Magnetization steps of spins 1 on a ring of 15 with second-neighbour bonds

All 15 sites have spin s = 1. H = Σ J Sᵢ·Sⱼ over 30 bonds:
J = 1 on the path 1–2–…–15, 1–3, 1–14, 1–15, 2–4, 2–15, 3–5, 4–6, 5–7, 6–8, 7–9, 8–10, 9–11, 10–12, 11–13, 12–14, 13–15
Bound the lowest energy E(S) of each total spin. With M the total Sᶻ, which M are provably the ground state's in H − hM?

Bounds on E(S) are rounded outwards (lower ones down, upper ones up), and the largest ε is rounded up. Gaps, steps and percentages come from the printed numbers.

The polarized state has E(15) = 30×1 = 30. A magnon Σ uᵢS⁻ᵢ lowers this by ε if εuᵢ = Σⱼ J sⱼ(uᵢ − uⱼ). Here Σⱼ J sⱼ is 4 on every site, which leads to ε(ε − 5)⁴(ε − 6)²(ε⁴ − 14ε³ + 66ε² − 119ε + 61)² = 0. The largest ε is the top root of ε⁴ − 14ε³ + 66ε² − 119ε + 61, just under 6.1654 (2-fold). With each spin split into 2s spins 1/2, magnons are bosons whose hard cores and SᶻSᶻ repulsion (J > 0) only raise the energy, so E(15 − k) ≥ 30 − 6.1654k, and ε is the saturation field.

For S = 5, split H − 2.5M into solvable pieces and their symmetry images, whose minima add up to a lower bound. S(A) sums the spins on the sites A, and a ⊗ b → c gives the sizes of two spins and of their sum. M′ is a piece's own M:
  0.5 S₁·S₃ − 0.5M′ is least at 1 ⊗ 1 → 0: 0.5×(−2) − 0.5×0 = −1 [15 images]
  0.25 S(1,2,3)² − 0.5M′ is least at spin 0: 0.25×0 − 0.5×0 = 0 [15 images]
Bonds in several pieces get their full J: 2×0.5 = 1 on 1–2, 1–3 (and bonds equivalent by symmetry). The pieces' fields total 5×0.5 = 2.5 on every site. Subtract the squares' s(s+1) terms, 22.5. The sum is −15×1 − 22.5 = −37.5, so at M = S, E(S) ≥ −37.5 + 2.5S.

A moment bound minimizes ⟨H⟩ requiring only ⟨O†O⟩ ≥ 0 for spin polynomials O of a given degree (at degree 3, scalars and vectors on connected sites), and that S² acts as S(S+1) in the moments used. From degree 2 it also uses two facts about a sector's lowest state: ⟨[H, Sᵢ·Sⱼ×Sₖ]⟩ = 0, and ⟨[O, [H, O]]⟩ ≥ 0 for O = Σ c Sᵢ·Sⱼ. At S = 5 the sizes are 7 (<0.1 s), 231 (0.2 s) and 1164 (2 s) moments. Certified bounds on E(S), with the pieces retuned for each S:
S | multiplets | magnons ≥ | pieces ≥ | degree 1 ≥ | degree 2 ≥ | degree 3 ≥ | trial ≤
14 | 14 | 23.834 | 23.500 | 10.677 | 23.401 | 23.790 | 23.835
13 | 105 | 17.669 | 17.000 | 4.922 | 17.225 | 17.709 | 17.863
12 | 545 | 11.503 | 10.500 | −0.421 | 11.470 | 12.005 | 12.349
11 | 2170 | 5.338 | 4.000 | −5.353 | 6.137 | 6.703 | 7.129
10 | 6993 | −0.827 | −2.500 | −9.874 | 1.231 | 1.805 | 2.307
9 | 18,837 | −6.993 | −7.500 | −13.985 | −3.248 | −2.689 | −2.072
8 | 43,290 | −13.158 | −12.500 | −17.684 | −7.298 | −6.771 | −6.056
7 | 85,995 | −19.324 | −17.000 | −20.972 | −10.915 | −10.431 | −9.651
6 | 148,785 | −25.489 | −21.000 | −23.849 | −14.094 | −13.658 | −12.851
5 | 224,796 | −31.654 | −25.000 | −26.315 | −16.828 | −16.436 | −15.661
4 | 295,659 | −37.820 | −27.500 | −28.371 | −19.110 | −18.747 | −17.960
3 | 334,425 | −43.985 | −29.250 | −30.015 | −20.939 | −20.580 | −19.829
2 | 315,420 | −50.151 | −30.750 | −31.248 | −22.309 | −21.932 | −21.268
1 | 227,475 | −56.316 | −32.250 | −32.070 | −23.210 | −22.804 | −22.285
0 | 83,097 | −62.481 | −33.750 | −32.481 | −23.646 | −23.185 | −22.890

Relative to the spectrum's width, about 30 + 22.89 = 52.89, the worst gaps to the trial energies are 75% for magnons (at S = 0), 21% for pieces (at S = 0), 25% for degree 1 (at S = 14), 2.4% for degree 2 (at S = 7) and 1.5% for degree 3 (at S = 6).

M = S is lowest wherever its trial energy − hS is below the lower bound − hS′ of every other spin S′. That proves these steps below saturation:
  M = 0 between h = 0 and −22.804 + 22.89 = 0.086
  M = 13 between h = 17.863 − 12.005 = 5.858 and 23.834 − 17.863 = 5.971
  M = 14 between h = 23.835 − 17.709 = 6.126 and 30 − 23.835 = 6.165
The widest of these, at 13/15 of the full M, spans 1.8% of the saturation field. The table leaves M = 1, 2, 3, 4, 5, 6, 7, 8, 9, 10, 11 and 12 undecided.